Delsarte–Yudin bounds for 252 particles on the sphere S² with the Riesz repulsion 1/r⁴

N = 252 classical particles lie on the unit sphere in ℝ³, and r is the chord between two. The energy E sums 1/r⁴ over all 31626 pairs, and E₀ is its minimum.

Bounds are rounded outwards (lower ones down, upper ones up). Gaps come from the printed bounds, and shares of the gap are rounded so that they add up.

With t = x·y = 1 − r²/2, a pair has f(t) = 1/(2 − 2t)². The zonal polynomials of S² are P₁ = t, P₂ = (3t² − 1)/2, P₃ = (5t³ − 3t)/2, P₄ = (35t⁴ − 30t² + 3)/8, P₅ = (63t⁵ − 70t³ + 15t)/8, P₆ = (231t⁶ − 315t⁴ + 105t² − 5)/16, … By the addition theorem, each structure factor S_k = 1 + (1/126) Σ_pairs P_k(t) is a sum of squares. For h = Σ c_k P_k,
E = 31752 c₀ − 126 h(1) + Σ_pairs (f − h) + 126 Σ_(k≥1) c_k S_k,
so E₀ ≥ 31752 c₀ − 126 h(1) if h ≤ f and c₁, c₂, … ≥ 0.

Where should h touch f? The uniform moments are ⟨t^j⟩ = 0, 1/3, 0, 1/5, 0, 1/7, 0, 1/9, 0, … If S₁ to S_m vanished, a particle's 251 partners would have Σ t^j = 252⟨t^j⟩ − 1 = −1, 83, −1, 247/5, −1, 35, −1, 27, −1, … up to j = m. Rule m, the Gauss or Radau quadrature for these sums, puts w partners at each root t of a polynomial. As f's derivatives are nonnegative, its Hermite interpolant there is an h ≤ f. Each has c_k ≥ 0, and proves E₀ ≥ 126 Σ w f. The last column is the rule's own 1 + Σ w P_(m+1)(t), which no real configuration can make negative. The table skips some m, and its entries are calculated from the unrounded t and w.
m | polynomial | t (w) | f(t) | lower bound | S_(m+1)
1 | 251t + 1 | −0.004 (251) | 0.2480 | 7843 | −124
2 | (t + 1)(125t − 41) | −1 (62.75), 0.328 (188.25) | 0.06250, 0.5536 | 13625 | −138
3 | 124t² + t − 41 | −0.579 (125.49), 0.571 (125.51) | 0.1003, 1.358 | 23067 | −96
4 | (t + 1)(205t² − 80t − 41) | −1 (27.89), −0.293 (128.62), 0.683 (94.5) | 0.06250, 0.1496, 2.489 | 32274 | −103
5 | 405t³ + 5t² − 241t − 1 | −0.776 (69.71), −0.004 (111.54), 0.767 (69.75) | 0.07930, 0.2479, 4.618 | 44771 | −81
7 | 2065t⁴ + 35t³ − 1755t² − 15t + 174 | −0.862 (43.64), −0.343 (81.82), 0.334 (81.82), 0.853 (43.72) | 0.07213, 0.1386, 0.5640, 11.63 | 71680 | −71
18 | degree 10 | −1 (2.5), −0.928 (15.06), …, 0.637 (29.97), 0.840 (20.67), 0.961 (9.73) | 0.06250, 0.06726, …, 1.900, 9.735, 162.2 | 237330 | −46
28 | degree 15 | −1 (1.08), −0.969 (6.59), …, 0.800 (15.16), 0.904 (10.82), 0.971 (6.12) | 0.06250, 0.06450, …, 6.263, 26.89, 296.8 | 290243 | −12
29 | degree 15 | −0.989 (3.57), −0.942 (8.18), …, 0.802 (14.94), 0.904 (10.74), 0.971 (6.1) | 0.06320, 0.06628, …, 6.359, 27.10, 297.5 | 290412 | 5.9
At m = 30, the rule has a root outside (−1, 1). Rule 29 has S₃₁ = 40, S₃₂ = −5.8, S₃₃ = −17, S₃₄ = 3.2, S₃₅ = −4.2.

For an explicit h of degree 5, round the nodes to −0.8, −0.8, 0, 0, 0.8, 0.8 (doubled where h is tangent). Calculated unrounded and shown to 5 decimals, f's divided differences are
order 0: 0.07716, 0.07716, 0.25, 0.25, 6.25, 6.25
order 1: 0.08573, 0.21605, 0.5, 7.5, 62.5
order 2: 0.16289, 0.35494, 8.75, 68.75
order 3: 0.24005, 5.24691, 75
order 4: 3.12929, 43.59568
order 5: 25.2915
h = 0.07716 + 0.08573(t + 0.8) + 0.16289(t + 0.8)² + 0.24005(t + 0.8)²t + 3.12929(t + 0.8)²t² + 25.2915(t + 0.8)²t²(t − 0.8)
= 0.25 + 0.5t − 10.39952t² − 10.93964t³ + 23.36248t⁴ + 25.2915t⁵
= 1.45599 + 4.77543 P₁ + 6.41698 P₂ + 6.86481 P₃ + 5.34 P₄ + 3.21162 P₅.
Here f − h = (t + 0.8)²t²(t − 0.8)² f⁽⁶⁾(ξ)/720 ≥ 0, h(1) = 28.0648 and E₀ ≥ 42694.

Rule 29 violates S₃₂ ≥ 0. Linear programs go further, with h ≤ f proved in interval arithmetic.
degree | k > 29 held at S_k ≈ 0 | nearest shells t (w) with w ≥ 0.01, uncertified | lower bound | next S_k ≤ −0.002 (k ≤ 64) | seconds
32 | 32 | 0.802 (14.94), 0.904 (10.74), 0.971 (6.1) | 290416 | S₃₃ = −22 | 0.2
33 | 32, 33 | 0.802 (14.89), 0.904 (10.72), 0.971 (6.1) | 290443 | S₃₄ = −19 | 0.3
34 | 32, 33, 34 | 0.802 (14.83), 0.904 (10.7), 0.971 (6.1) | 290472 | S₃₅ = −27 | 0.3
35 | 32, 33, 34, 35 | 0.803 (14.7), 0.904 (10.67), 0.971 (6.09) | 290519 | S₃₆ = −26 | 0.3
64 | 31, 32, 33, 34, 35, 36, 37, 38, 39, 40, 41, 42, 43, 44, 45, 46, 47, 48, 49, 50, 53, 54, 55, 56, 57, 58, 59, 62, 63, 64 | 0.887 (5.76), 0.915 (5.84), 0.971 (5.94) | 291741 | – | 1.2

The best of 385 numerical descents has, numerically, the point group C2, 126 kinds of site and the Delaunay coordinations 5 (×12), 6 (×240), with t from −1 to 0.976. Its verified energy gives 291741 ≤ E₀ ≤ 294792. Relative to the upper bound, the gap is 97% at degree 1, 95% at 2, 92% at 3, 89% at 4, 85% at 5, 76% at 7, 19% at 18, 1.5% at 28, 1.5% at 29, 1.5% at 32, 1.5% at 33, 1.5% at 34, 1.4% at 35 and 1.0% at 64.

Of the remaining gap of 3051, Σ (f − h) supplies 56.7% (all shares are uncertified, and from unrounded values). Here the trial's pairs are assigned to the relaxed optimum's nearest shell in t, for the first 7 of 30:
r | partners, relaxed | partners, trial | share of gap
0.239 | 5.94 | 5.95 | 52.7%
0.413 | 5.84 | 6.16 | 2.9%
0.476 | 5.76 | 5.51 | 0.4%
0.625 | 11.3 | 11.42 | 0.5%
0.708 | 5.62 | 6.2 | 0.1%
0.826 | 14.6 | 13.76 | 0.1%
0.911 | 5.62 | 7.09 | under 0.1%
The S_k supply 43.3%, with 21.4% from those that the next table leaves out. Forbidding P_k at degree 64 adds the last column to the relative gap. A 0 means zero within the solvers' tolerance.
k | c_k | relaxed S_k | trial S_k | share of gap | loss
1 | 52.9 | 0 | 6.5×10⁻⁷ | under 0.1% | 98%
2 | 83.4 | 0 | 6.1×10⁻⁵ | under 0.1% | 95%
25 | 5.74 | 0 | 0.20 | 4.7% | 2.4%
27 | 1.41 | 0 | 0.073 | 0.4% | 0.64%
28 | 0.418 | 0 | 1.8 | 3.2% | 0.094%
29 | 0 | 6.7 | 13 | 0% | 0
30 | 0 | 18 | 4.3 | 0% | 0
31 | 0.277 | 0 | 1.9 | 2.1% | 0.040%
32 | 0.707 | 0 | 2.2 | 6.3% | 0.22%
34 | 1.65 | 0 | 0.77 | 5.2% | 0.43%

No slack term can exceed the gap, so a ground state has every r ≥ 0.12 (by interval bounds on the last f − h; the trial's least is 0.220) and S₁ ≤ 3051/(126c₁) ≤ 0.46, or |Σx| ≤ 11.